Lower bounds from smaller clusters, for charges (−2, +3, −2, −2, +3) of masses (10, 5, 1.5, 1.5, 1) in a plane

Five point charges move in a continuous plane, with H = Σ pᵢ²/2mᵢ + Σᵢ<ⱼ qᵢqⱼ/rᵢⱼ and ħ = 1. Particles 1 to 5 have charges −2, +3, −2, −2, +3 and masses 10, 5, 1.5, 1.5, 1. E is the bottom of the spectrum, at zero total momentum, with identical particles symmetric in space. Labels such as 12 name groups of particles. Bound E by splitting H.

Bounds are rounded outwards (lower ones down, upper ones up). Gaps, and percentages of them, come from the printed numbers.

If H is split into pieces, E is at least the sum of their ground energies. An attraction −g/r with kinetic energy νk²/2, where the momentum k is conjugate to the separation, has the ground energy −2g²/ν. An isolated pair has ν = 1/mᵢ + 1/mⱼ:
attracting pairs | g | ν | energy alone
12 | 6 | 0.3 | −240
15 | 6 | 1.1 | −65.45
23, 24 | 6 | 13/15 | −83.08
35, 45 | 6 | 5/3 | −43.2

Drop the repulsions (13, 14, 25, 34) and divide each particle's kinetic energy equally among its attractions. Rounded down, the pairs get ν₁₂ = 0.1166; ν₁₅ = 0.3833; ν₂₃ = ν₂₄ = 0.4; ν₃₅ = ν₄₅ = 2/3, so E ≥ −2[36/0.1166 + 36/0.3833 + 2 × 36/0.4 + 2 × 36/(2/3)] ≥ −1381.4. Better, particle 1 gives all to 12; 2 gives all to 12; 3 gives 0.7 to 23 and 0.3 to 35; 4 gives 0.7 to 24 and 0.3 to 45; 5 gives 0.47 to 15, 0.27 to 35 and 0.26 to 45. Then ν₁₂ = 0.3; ν₁₅ = ν₃₅ = 0.47; ν₂₃ = ν₂₄ = 7/15; ν₄₅ = 0.46, and E ≥ −2[36/0.3 + 2 × 36/0.47 + 2 × 36/(7/15) + 36/0.46] ≥ −1011.5.

At zero total momentum p₁ can be eliminated, and any combination Σcₙpₙ with cⱼ − cᵢ = 1 (and c₁ = 0) is conjugate to the separation of i and j. A semidefinite program picks
k₁₂ = p₂ + 0.507p₃ + 0.507p₄ + 0.338p₅, ν₁₂ = 0.282
k₁₅ = 0.069p₂ + 0.216p₃ + 0.216p₄ + p₅, ν₁₅ = 0.624
k₂₃ = −0.107p₂ + 0.893p₃ + 0.034p₄ + 0.156p₅, ν₂₃ = 0.605
k₂₄ = −0.107p₂ + 0.034p₃ + 0.893p₄ + 0.156p₅, ν₂₄ = 0.605
k₃₅ = −0.023p₂ − 0.482p₃ + 0.053p₄ + 0.518p₅, ν₃₅ = 0.767
k₄₅ = −0.023p₂ + 0.053p₃ − 0.482p₄ + 0.518p₅, ν₄₅ = 0.767
To three decimals, Σνk² is 0.3p₂² + 0.765p₃² + 0.765p₄² + 1.097p₅² + 0.2p₂·p₃ + 0.2p₂·p₄ + 0.2p₂·p₅ + 0.198p₃·p₄ + 0.2p₃·p₅ + 0.2p₄·p₅, and twice the kinetic energy is 0.3p₂² + 0.767p₃² + 0.767p₄² + 1.1p₅² + 0.2p₂·p₃ + 0.2p₂·p₄ + 0.2p₂·p₅ + 0.2p₃·p₄ + 0.2p₃·p₅ + 0.2p₄·p₅. Unrounded, the latter minus the former is positive semidefinite. So E ≥ −2[36/0.282 + 36/0.624 + 2 × 36/0.605 + 2 × 36/0.767] ≥ −796.5.

A triple can also keep part of a repulsion. Each takes a positive part of the kinetic form, which fixes its three ν (rounded here, with their shares of the isolated values; the rest of each is spent in triples that lack that pair). Its energy is at least inf (hφ)/φ for its Hamiltonian h and any φ > 0 (Barta). Here log φ is a polynomial of 255 terms in compactified distances, and Bernstein expansions verify the infimum. With optimized shares:
125: potential −2.34/r₁₂ − 5.76/r₁₅ + 4.77/r₂₅, with ν₁₂ = 0.1151 (38%), ν₁₅ = 0.6397 (58%), ν₂₅ = 0.4230 (35%). Its pair 15 alone would have −103.7, and the triple is above −105.13.
123 (and likewise 124): potential −1.83/r₁₂ − 4.38/r₂₃ + 3.88/r₁₃, with ν₁₂ = 0.09127 (30%), ν₂₃ = 0.48715 (56%), ν₁₃ = 0.24167 (32%). Its pair 23 alone would have −78.76, and the triple is above −79.84.
235 (and likewise 245): potential −1.62/r₂₃ − 2.52/r₃₅ + 2.115/r₂₅, with ν₂₃ = 0.2792 (32%), ν₃₅ = 0.5059 (30%), ν₂₅ = 0.0545 (4.5%). Its pair 35 alone would have −25.11, and the triple is above −27.74.
135 (and likewise 145): potential −0.12/r₁₅ − 0.18/r₃₅ + 0.12/r₁₃, with ν₁₅ = 0.02286 (2.1%), ν₃₅ = 0.03910 (2.3%), ν₁₃ = 0.00384 (0.50%). Its pair 35 alone would have −1.66, and the triple is above −2.14.
345: potential −3.3/r₃₅ − 3.3/r₄₅ + 4/r₃₄, with ν₃₅ = 0.6146 (37%), ν₄₅ = 0.6146 (37%), ν₃₄ = 0.0656 (4.9%). Its pair 35 alone would have −35.44, and the triple is above −39.39.
No attraction goes to 234. So E ≥ −105.13 − 2 × 79.84 − 2 × 27.74 − 2 × 2.14 − 39.39 ≥ −364.0.

From above, 300 correlated Gaussians give E ≤ −311.7, in ball arithmetic. Relative to that energy:
pieces | E ≥ | gap | seconds
pairs, equal shares | −1381.4 | 343% | –
pairs, tuned shares | −1011.5 | 225% | –
pairs, mixed momenta | −796.5 | 156% | 0.04
triples | −364.0 | 17% | 260
Thus −364.0 ≤ E ≤ −311.7, from the row for triples. Triples close 89% of the gap that pairs leave.

The rest is uncertified. The triples' own trial energies add up to −359.0, so up to about 9.6% of their gap comes from bounding them, and the rest from the splitting. With the repulsions dropped, the best triples would give about −765. In the Gaussian state the repulsion is 84.8 (13, 14), 72.2 (25) and 29.2 (34), or 38% of the pairs' gap of 484.8. Each triple's mean in that state exceeds its bound. The last column is the loss, relative to |E|, of the best splitting without that triple and its copies.
triple | mean | excess, over all copies | loss without it
125 | −94.49 | 10.64 | 16%
123 (×2) | −73.56 | 12.56 | 24%
235 (×2) | −19.74 | 16.00 | 13%
135 (×2) | −0.97 | 2.34 | under 0.5%
345 | −28.72 | 10.67 | 7.4%

The relaxations' optimal ⟨1/r⟩, beside the Gaussian state's:
pairs | coupling | pairs' optimum | triples' optimum | Gaussians
12 | −6 | 85.1 | 57 | 78.0
13, 14 | +4 | dropped | 8.6 | 10.6
15 | −6 | 38.5 | 20 | 8.66
23, 24 | −6 | 39.7 | 20 | 11.7
25 | +9 | dropped | 8.2 | 8.02
34 | +4 | dropped | 6.5 | 7.30
35, 45 | −6 | 31.3 | 16 | 12.4